Two fermions and an impurity in a one-dimensional trap

Two identical fermions A of mass 1 and an atom B of mass 1 move on a continuous line, each in a harmonic trap with ħ = ω = 1. Pairs repel by gδ(x − x′), with g(AB) = 1. E is the third level of even parity of the internal motion, without the centre of mass's ½.

Bounds are rounded outwards (lower ones down, upper ones up); a tiny safety margin can shift even round values. Gaps come from the printed numbers.

In mass-scaled coordinates this is a plane oscillator, where a pair of reduced mass μ makes a δ line of strength γ = g√μ: 1√(1/2) = 0.70711 for AB. Each ordering fills a wedge of angle φ, with cos²φ = (1/2) × (1/2)/1² = 1/4 (60.00°) for AAB and cos²φ = (1/2) × (1/2)/1² = 1/4 (60.00°) for ABA. Free levels are 3, 5, 5, 7, 7, 7, 9, 9, …, and hard cores on all three pairs give 1 + 360°/60.00° in AAB, so 5 ≤ E ≤ 7.

In the free states with (3, 1) and (1, 3) quanta along and across AA, √π V = 2 × 0.70711 × [[0.3457, 0.0527], [0.0527, 0.5801]] ≈ [[0.489, 0.075], [0.075, 0.820]], with eigenvalues 0.473 and 0.836, so first order estimates 5 + 0.836/√π = 5.472.

Weinstein weakens each line by letting it act on only n Hermite modes. With G their free resolvent, each negative eigenvalue of 1/γ + G(ε) is a level lifted above ε. Take ε = 5.12 and the mode exp(−x²/2), which leaves 4.62 for the motion across. On one line G = Γ(−2.06)/2Γ(−1.56) = −1.7196. Between lines √π G = Σⱼ C(2j, j) 4⁻ʲ cos²ʲφ/(2j + 1 − ε):
AB and the other AB: −1/4.12 − (1/8)/2.12 − (3/128)/0.12 + (5/1024)/1.88 + 0.00107/3.88 + …, so the whole series gives G = −0.2787.
On the normalized difference of the AB modes, 1/γ + G = 1.4142 − 1.7196 + 0.2787 ≈ −0.027. Of three free levels under 5.12, two can stay, so E ≥ 5.12. At 5.17, 0.465 lifts zero of three, too few.

Rayleigh–Ritz with polynomials in each wedge's polar coordinates gives upper bounds. Gaps are relative to the shift from 5, about 0.383.
n | trial functions | lower | upper | gap | time
1 | hard cores | 5.12 | 7.00 | 491% | 30 ms
2 | hard cores | 5.26 | 7.00 | 454% | 30 ms
4 | 36 | 5.38302 | 5.38364 | 0.16% | 30 ms
8 | 78 | 5.38302244 | 5.38302268 | 6.3×10⁻⁵% | 40 ms
So 5.38302244 ≤ E ≤ 5.38302268.

The same methods enclose the other low levels of this symmetry.
level | free | bounds (lower at n = 8) | all cores hard
lowest | 3 | [3.338011, 3.338012] | 1 + 180°/60.00° ≈ 4.000 in AAB
second | 5 | [5.252932, 5.252934] | 3 + 180°/60.00° ≈ 6.000 in AAB
fourth | 7 | [7.000000, 7.000001] | 1 + 360°/60.00° ≈ 7.000 in ABA
fifth | 7 | [7.217698, 7.217699] | 5 + 180°/60.00° ≈ 8.000 in AAB
sixth | 7 | [7.378122, 7.378123] | 3 + 360°/60.00° ≈ 9.000 in AAB

Scaling all couplings:
g(AB) | lower at n = 16 | upper
0.1 | 5.0461037 | 5.0461038
0.5 | 5.2111108 | 5.2111109
2 | 5.6550463 | 5.6550464
10 | 6.5144649 | 6.5144650